Interstitial ordering on the stretched diamond lattice, with V₁, V₂ and V₃

The infinite stretched diamond lattice has sites (0,0,0), (1,1,1), repeated with periods (2,2,0), (2,−2,0) and (2,0,2), with metric R² = x² + y² + 3z². Each site has an occupation n = 0 or 1, and H = Σ V nᵢnⱼ, counting each pair once, with couplings labelled by symmetry class. The particles model guest atoms in the octahedral holes of an anatase framework, ignoring any lower symmetry of the host.

class | R² | example | pairs per site
1 | 5 | (0,0,0) to (1,1,1) | 2
2 | 8 | (0,0,0) to (2,2,0) | 2
3 | 13 | (0,0,0) to (−3,1,1) | 4

Bound the least energy per site E₀ at each filling θ from 0 to 1/2, for (V₁, V₂, V₃) = (12, −8, −5) and (−6, 1, 3).

With spatial averages θ = ⟨n⟩ and P = ⟨nᵢnⱼ⟩, the energy per site is E = 2V₁P₁ + 2V₂P₂ + 4V₃P₃. An inequality that holds in every state of a small cluster can be averaged over all the cluster's symmetry images. That makes it a linear constraint on these moments in any configuration, periodic or not. Below, a, b, c, … are the values on a cluster's sites, in order, and brackets give the classes of their pairs. Coexisting domains of two structures attain the chord between their points (θ, E). Kanamori's method proves a chord to be E₀ by writing E minus the chord as a sum of nonnegative terms.

For (12, −8, −5), E = 24P₁ − 16P₂ − 20P₃. A search of periodic cells suggests these structures, with moments (θ, P₁, P₂, P₃):
I: the empty lattice; (0, 0, 0, 0); E = 0
II: particles only at (0,−2,−2), (0,0,0), (2,2,0), (−1,3,1), (1,5,1), (3,1,3), (1,3,3), (0,0,4), with periods (4,4,0), (4,−4,0), (2,0,6) (24-site cell); (1/3, 0, 1/6, 1/6); E = −6
III: particles only where x + y − z ≡ 0, 5 mod 8 (4-site cell); (1/2, 1/8, 1/4, 3/8); E = −17/2

On the right triangle a (0,0,0), b (−2,2,0), c (1,1,1) [ac in class 1; ab in 2; bc in 3], the integer N = a−b+c has ⟨N⟩ = θ and ⟨N²⟩ = 3θ + 2P₁ − 2P₂ − 2P₃, so N(N−1) ≥ 0 gives L₁ = θ + P₁ − P₂ − P₃ ≥ 0.
On the tetrahedron a (0,0,0), b (2,2,0), c (3,−1,1), d (1,1,1) [ad, bd in 1; ab, cd in 2; ac, bc in 3], N = a+b−c+d has ⟨N⟩ = 2θ and ⟨N²⟩ = 4θ + 4P₁ − 4P₃, so N(N−1) ≥ 0 gives L₂ = θ + 2P₁ − 2P₃ ≥ 0.
Chord I–II is exact, as E + 18θ = 16L₁ + 2L₂ + 4P₁ ≥ 0.
On a (0,0,0), b (2,2,0), c (−1,−1,1), d (1,1,1), e (3,3,1), f (2,0,2), g (0,2,2), add these lines, whose means follow the arrows:
  c + e − (a + b + d) → −θ
  2(df + dg) + ac + ad + bd + be → 8P₁
  ab + fg − (cd + de) → 0, in class 2
  −(cf + cg + ef + eg) → −4P₃
Over 2⁷ states the least sum is −1, so L₃ = 1 − θ + 8P₁ − 4P₃ ≥ 0.
Chord II–III is exact, as E − (−15θ − 1) = 16L₁ + L₃ ≥ 0.

So at chemical potential μ the ground state has θ = 1/3 for −18 < μ < −15. A linear program at fixed θ also bounds E₀, starting from the range that the one-site moment leaves each term alone (Fréchet's inequalities). The table gives its bound at the θ of II and III as larger clusters are admitted, and the worst gap there, relative to the 11/2 by which III beats a random arrangement with the same θ, which has E = −3.

θ | 1/3 | 1/2 | gap
each term alone (Fréchet) | −12 | −18 | 173%
plus L on ≤ 3 sites | −20/3 | −10 | 27%
plus L on ≤ 4 sites | −6 | −9 | 9.1%
plus L on ≤ 7 sites | −6 | −17/2 | 0

For (−6, 1, 3), E = −12P₁ + 2P₂ + 12P₃. The candidates are:
I: θ = 0, E = 0
IV: particles only where 5x + 3y ≡ 0, 2, 7, 9 mod 15 (30-site cell); (4/15, 2/15, 0, 0); E = −8/5
V: particles only at (1,−1,−1), (0,0,0), (4,4,0), (−1,−1,1), (1,1,1), (0,−2,2), (2,0,2), (1,−1,3), (0,0,4), (1,1,5), with periods (6,0,−2), (4,6,2), (4,−6,2) (30-site cell); (1/3, 1/5, 1/15, 1/30); E = −28/15
VI: particles only where x + y − z ≡ 0, 1 mod 8 (4-site cell); (1/2, 3/8, 1/4, 1/8); E = −5/2

On the sites of L₂, N = a+b+c−d has ⟨N⟩ = 2θ and ⟨N²⟩ = 4θ − 4P₁ + 4P₃, so N(N−1) ≥ 0 gives L₄ = θ − 2P₁ + 2P₃ ≥ 0.
Chord I–IV is exact, as E + 6θ = 6L₄ + 2P₂ ≥ 0.
On (0,0,0), (2,2,0), (1,1,1) [ac, bc in 1; ab in 2], (a+b−c)(a+b−c−1) ≥ 0 gives L₅ = θ − 2P₁ + P₂ ≥ 0.
On a (1,−1,−1), b (−1,1,−1), c (3,1,−1), d (1,3,−1), e (2,−2,0), f (0,0,0), g (4,0,0), k (−2,2,0), l (2,2,0), m (0,4,0), o (−1,−1,1), p (1,1,1), r (3,3,1), s (2,0,2), t (0,2,2), add:
  a + b + c + d + f + l − (e + g + k + m + o + r + s + t) → −2θ
  −(ae + bk + cg + dm + fo + fp + lp + lr + ps + pt) − 2(af + bf + cl + dl) → −18P₁
  2st + ab + cd + ef + eg + fk + gl + km + lm + op + pr − fl − 2(ac + bd) → 7P₂
  2(al + bl + cf + df) + ag + bm + ce + dk + eo + ep + gp + gr + ko + kp + mp + mr + os + ot + rs + rt → 24P₃
Over 2¹⁵ states the least sum is −3, so L₆ = 3 − 2θ − 18P₁ + 7P₂ + 24P₃ ≥ 0.
Chord IV–V is not proved: E − (−4θ − 6/11) = (40/11)L₄ + (8/11)L₅ + (2/11)L₆ + (4/11)P₃ ≥ 0 falls 2/165 short, at moments (3/11, 3/22, 0, 0) for which no structure was found.
Chord V–VI is exact, as E − (−(19/5)θ − 3/5) = (18/5)L₄ + (3/5)L₅ + (1/5)L₆ ≥ 0.
At θ = 1/2 the linear program's bound, with Fréchet's inequalities always kept, drops from −5/2 to −13/4 without L₄, −19/7 without L₅ and −3 without L₆. No other single L matters there.

The searches whose results were kept took 1 s.